Boundary terms in a cluster bound for the spinless t–V model on the Kekulé honeycomb lattice at n = 1/3

Spinless fermions move on an infinite two-dimensional lattice with sites A, B, C, D, E and F in each cell. Each cell's bonds, with the far end's cell offset in brackets, are of two types:
  α (in hexagons): A–B, A–F, B–C, C–D, D–E, E–F, with t = 1, V = 3
  β (between hexagons): A–D(1,0), B–E(0,1), F–C(1,−1), with t = 0.8, V = 2.4
Each site has three bonds.

  H = Σ_bonds [−t T_ij + V n_i n_j],

with T_ij = c†_i c_j + h.c. and n_i = c†_i c_i. There are n = 1/3 fermions per site, or 2 per cell, and e is the ground-state energy per site.

Take the cluster A01 B01 C01 D01 E01 F01 E02 C10 D11, with sites numbered 1 to 9 in that order. Sites are named by position, so B10 is site B of cell (1,0). Which equalities between the means of equivalent operators raise its lower bound on e most, once the weights of H's own terms are optimized?

Bounds are rounded outwards (lower ones down, upper ones up). Gaps and percentages come from the printed numbers.

Averaging a ground state over the lattice's symmetries keeps its energy and gives equivalent terms equal means. All sites are equivalent. So if a cluster operator h has the same total coefficient, for each type of term, as one cell of H − μ Σ n_i, then 6e − 2μ = ⟨h⟩, which is at least the lowest level λ of h over all sectors of particle number. Each bound has its own best μ, and a cluster's means refer to a mixture of the lowest states of h with the right density. The cluster has the bonds α 12 16 23 34 45 56, β 19 27 68. Equal weights give
  h = −(T_12 + T_16 + T_23 + T_34 + T_45 + T_56) − 0.8(T_19 + T_27 + T_68) + 3(n_1 n_2 + n_1 n_6 + n_2 n_3 + n_3 n_4 + n_4 n_5 + n_5 n_6) + 2.4(n_1 n_9 + n_2 n_7 + n_6 n_8) − μ[(2/3)(n_1 + n_2 + n_3 + n_4 + n_5 + n_6 + n_7 + n_8 + n_9)],
and e ≥ −0.6059 at μ ≈ 0.00. The largest sector has 126 states. Some of the means that should agree are (uncertified)
  T_12 0.369, T_23 0.393, T_34 0.588;
  n_1 n_2 0.031, n_2 n_3 0.025, n_3 n_4 0.015;
  T_19 0.527, T_27 0.608;
  n_1 0.288, n_2 0.345, n_3 0.291, n_4 0.456, n_7 0.334, n_9 0.316.
The optimized weights, at μ = 0.37, round to
  h = −3.95(T_12 + T_16)/2 − 1.73(T_23 + T_56)/2 − 0.32(T_34 + T_45)/2 − 1.19 T_19 − 1.21(T_27 + T_68)/2 + 9.68(n_1 n_2 + n_1 n_6)/2 + 6.08(n_2 n_3 + n_5 n_6)/2 + 2.24(n_3 n_4 + n_4 n_5)/2 + 2.99 n_1 n_9 + 4.21(n_2 n_7 + n_6 n_8)/2 + 0.25 n_1 − 0.56(n_2 + n_6)/2 − 0.78(n_3 + n_5)/2 − 0.1 n_4 − 0.92(n_7 + n_8)/2 − 0.11 n_9.
With 0, 1, 2, … fermions the lowest levels are about 0.00, −3.24, −4.086, −4.085, −4.087, −4.00, −2.06, 1.09, 8.33, 22.98. The proved minimum gives e ≥ [−4.0873 + 0.37 × 2]/6 ≥ −0.5579. A separate certificate, not shown, has less rounded coefficients, and its own minimum over all particle numbers gives −0.5576.

Upper bounds come from trial states. Uncorrelated sites, filled at random, have energy 7/15. A Hartree–Fock state in a doubled cell (densities that differ by up to 0.53 on equivalent sites) gives e ≤ −0.4045. Separate strips holding 8/9 of the bonds, in matrix-product states of bond dimension 120, give e ≤ −0.4036. A gap is the distance from a lower bound to −0.4045, relative to the energy 7/15 + 0.4045 ≈ 0.8712 gained over the uncorrelated sites.

If operators O₁ and O₂ are equivalent in the lattice, a multiple of O₁ − O₂ may be added to h, and the best one forces ⟨O₁⟩ = ⟨O₂⟩. Below, operators are averaged over the permutations generated by (2 6)(3 5)(7 8). For the five types of operator whose means disagree most, among simple ones on up to three orbitals, imposing just the most violated relation gives
  T_37 − T_17, with mean 0.209: e ≥ −0.5507;
  T_47 − T_39, with mean 0.181: e ≥ −0.5546;
  T_38 − T_49, with mean 0.176: e ≥ −0.5554;
  T_25 − T_14, with mean 0.090: e ≥ −0.5563;
  n_1 T_37 − n_3 T_17, with mean 0.090: e ≥ −0.5531.
Each step below makes such trials and keeps the best, reoptimizing all coefficients. An arrow is a translation, and ~ another symmetry.
step | O₁ | O₂ | their sites | ⟨O₁⟩, ⟨O₂⟩ before | both after | lower bound | its rise as a share of the starting gap
1 | T_37 | T_17 | C01 E02 ~ A01 E02 | 0.382, 0.173 | 0.212 | −0.5507 | 4.5%
2 | n_3 T_79 | n_2 T_89 | C01 E02 D11 ~ B01 C10 D11 | 0.190, 0.162 | 0.159 | −0.5494 | 0.8%
3 | n_2 T_56 | n_3 T_56 | B01 E01 F01 ~ C01 E01 F01 | 0.190, 0.166 | 0.180 | −0.5484 | 0.7%
4 | n_7 T_12 | n_7 T_23 | E02 A01 B01 ~ E02 B01 C01 | 0.085, 0.069 | 0.078 | −0.5480 | 0.3%
5 | n_1 T_38 | n_3 T_57 | A01 C01 C10 ~ C01 E01 E02 | −0.175, −0.200 | −0.179 | −0.5476 | 0.3%
6 | n_2 T_48 | n_3 T_59 | B01 D01 C10 ~ C01 E01 D11 | −0.049, −0.067 | −0.059 | −0.5474 | 0.1%
7 | n_4 T_19 | n_3 T_68 | D01 A01 D11 ~ C01 F01 C10 | 0.133, 0.114 | 0.123 | −0.5471 | 0.2%
8 | T_13 | T_24 | A01 C01 ~ B01 D01 | 0.143, 0.118 | 0.131 | −0.5468 | 0.2%
9 | n_3 T_26 | n_2 T_35 | C01 B01 F01 ~ B01 C01 E01 | 0.040, 0.027 | 0.034 | −0.5465 | 0.2%
10 | n_2 T_58 | n_3 T_69 | B01 E01 C10 ~ C01 F01 D11 | 0.079, 0.072 | 0.076 | −0.5464 | 0.1%
11 | n_2 n_6 | n_2 n_4 | B01 F01 ~ B01 D01 | 0.119, 0.113 | 0.117 | −0.5462 | 0.1%
12 | n_9 T_34 | n_7 T_45 | D11 C01 D01 ~ E02 D01 E01 | 0.102, 0.087 | 0.090 | −0.5461 | 0.1%

At step 2 the largest mismatch, 0.056 between T_35 and T_24, would have gained 0.0004, against 0.0013 for the one kept.

Optimizing the weights of H's terms imposes 11 relations and gives −0.5576. Whole families add to that:
family | more relations | lower bound | share of that gap closed
+ T_ij | 9 | −0.5495 | 5.3%
+ n_k n_i n_j | 27 | −0.5518 | 3.8%
+ n_i n_j | 9 | −0.5545 | 2.0%
+ the families on up to two orbitals together | 18 | −0.5476 | 6.5%
+ the families on up to three orbitals together | 125 | −0.5448 | 8.4%
The single families' largest mismatches at the optimized weights are T_37 0.382 against T_17 0.173; n_1 n_3 n_8 0.032 against n_2 n_4 n_9 0.008; n_3 n_8 0.080 against n_4 n_9 0.040.
The last row includes 80 relations from families that were not tried alone. The last row took 7 s from a warm start, and the twelve chosen relations reach 90% of its gain over their starting point.

The gap 0.1403 of the best bound splits among the terms of H by the difference of their uncertified means:
term | coefficient per site | mean in the bound | in the best trial state | part of the gap
T_ij on α bonds | −1 | 0.4652 | 0.4320 | 0.033
n_i n_j on α bonds | 3 | 0.0185 | 0.0199 | 0.004
T_ij on β bonds | −0.4 | 0.4245 | 0.2357 | 0.076
n_i n_j on β bonds | 1.2 | 0.0290 | 0.0517 | 0.027

Result: −0.5448 ≤ e ≤ −0.4045, a gap of 16%. The lower bound comes from adding the families on up to three orbitals together, by a separate certificate that is not shown.